10 to 20 fermions held together by a linear potential in one dimension

N identical fermions move in the one-dimensional continuum at zero total momentum, with H = Σpᵢ²/2m + Σv(rᵢⱼ) over all pairs and v(r) = r. Units are ħ = m = 1. They have four spin states. Bound the bottom E of the spectrum when these hold 3 + 3 + 2 + 2, 3 + 3 + 3 + 3 or 5 + 5 + 5 + 5 particles.

Bounds are rounded outwards (lower ones down, upper ones up), with each boson energy in the summary rounded up. Gaps come from the printed numbers.

Pairs. At zero total momentum H is the sum over pairs of ap² + v with a = 2/N (Hall–Post), so an even pair is above that operator's lowest even level, and an odd pair above its lowest odd one. Even pairs outnumber odd ones by at most Σ(column − row) over the Young diagram whose columns are the spin populations.
Stars. H is also half the sum, over each choice of a central particle, of the others moving independently around it in ap² + v with a = 1/(N − 1) (Lévy-Leblond). They must fill its levels by Pauli's rule. Let Fₙ be the sum of the lowest n, and F′ₙ the same for particles that must vanish at the centre, which see each odd level twice. A spin state with n particles then contributes [(N − n)Fₙ + nF′ₙ₋₁]/2.
Upper bounds come from determinants of oscillator orbitals, the lowest being exp(−r²/2s). With Q quanta, their internal kinetic energy is (Q + (1/2)(N − 1))/2s, and their potential energy is a sum of Talmi integrals Iₖ, the means of v in the densities r²ᵏ exp(−r²/2s). As v is concave in r², any tangent α + λr² lies above it, and that solvable problem bounds E from the same side (envelope theory).

N = 3 + 3 + 2 + 2. At a = 1/5 the even and odd levels are at least 0.595 and 1.367. The diagram gives 5, so at least 20 of the 45 pairs are odd, and E ≥ 25 × 0.595 + 20 × 1.367 ≥ 42.21. At a = 1/9 the lowest states are at or above 0.489, 1.124, 1.561 and 1.965, so E ≥ 7 F₃ + 3 F′₂ + 8 F₂ + 2 F′₁ = 7 × 3.174 + 3 × 2.248 + 8 × 1.613 + 2 × 1.124 ≥ 44.11. The determinant has Q = 8 and ⟨H⟩ = 6.25/s + (1409/64)I₀ + (253/16)I₁ − (33/32)I₂ + (105/16)I₃ + (105/64)I₄. At s = 0.343, I₀, I₁, … ≈ 0.4673, 0.9346, 1.246, 1.495, 1.709, so ⟨H⟩ ≈ 18.22 + 36.40 and E ≤ 54.62. The tangent at r = 0.916 has α ≈ 0.4580 and λ ≈ 0.5459, so E ≤ 45α + 12.5√(20λ) ≤ 61.92.

N = 3 + 3 + 3 + 3. At a = 1/6 the even and odd levels are at least 0.560 and 1.286. The diagram gives 6, so at least 30 of the 66 pairs are odd, and E ≥ 36 × 0.560 + 30 × 1.286 ≥ 58.74. At a = 1/11 the lowest states are at or above 0.458, 1.051, 1.460 and 1.838, so E ≥ 18 F₃ + 6 F′₂ = 18 × 2.969 + 6 × 2.102 ≥ 66.05. The determinant has Q = 12 and ⟨H⟩ = 8.75/s + (963/32)I₀ + (171/8)I₁ + (45/16)I₂ + (15/8)I₃ + (315/32)I₄. At s = 0.318, I₀, I₁, … ≈ 0.44994, 0.89988, 1.1998, 1.4398, 1.6455, so ⟨H⟩ ≈ 27.52 + 55.05 and E ≤ 82.57. The tangent at r = 0.944 has α ≈ 0.4720 and λ ≈ 0.5297, so E ≤ 66α + 17.5√(24λ) ≤ 93.55.

N = 5 + 5 + 5 + 5. At a = 1/10 the even and odd levels are at least 0.472 and 1.085. The diagram gives −10, so at least 100 of the 190 pairs are odd, and E ≥ 90 × 0.472 + 100 × 1.085 ≥ 150.9. At a = 1/19 the lowest states are at or above 0.381, 0.876, 1.217, 1.531, 1.806 and 2.068, so E ≥ 30 F₅ + 10 F′₄ = 30 × 5.811 + 10 × 4.814 ≥ 222.4. The determinant has Q = 40 and ⟨H⟩ ≈ 24.75/s + 358.69 √s. At s = 0.267, ⟨H⟩ ≈ 92.70 + 185.34 and E ≤ 278.1. The tangent at r = 1.11 has α ≈ 0.5550 and λ ≈ 0.4505, so E ≤ 190α + 49.5√(40λ) ≤ 315.6.

Summary. The first bound puts every pair in the even level. The gap is between the best lower bound and the upper one, relative to the trial state's kinetic energy.
N | no Pauli rule | parity | stars | upper bound | gap
3 + 3 + 2 + 2 | 26.77 | 42.21 | 44.11 | 54.62 | 58% (stars)
3 + 3 + 3 + 3 | 36.96 | 58.74 | 66.05 | 82.57 | 60% (stars)
5 + 5 + 5 + 5 | 89.6 | 150.9 | 222.4 | 278.1 | 60% (stars)
Subtracting the energy of a Gaussian state of as many bosons proves that antisymmetry costs at least 44.11 − 26.96 = 17.15 for N = 10, 66.05 − 37.20 = 28.85 for N = 12 and 222.4 − 90.4 = 132.0 for N = 20.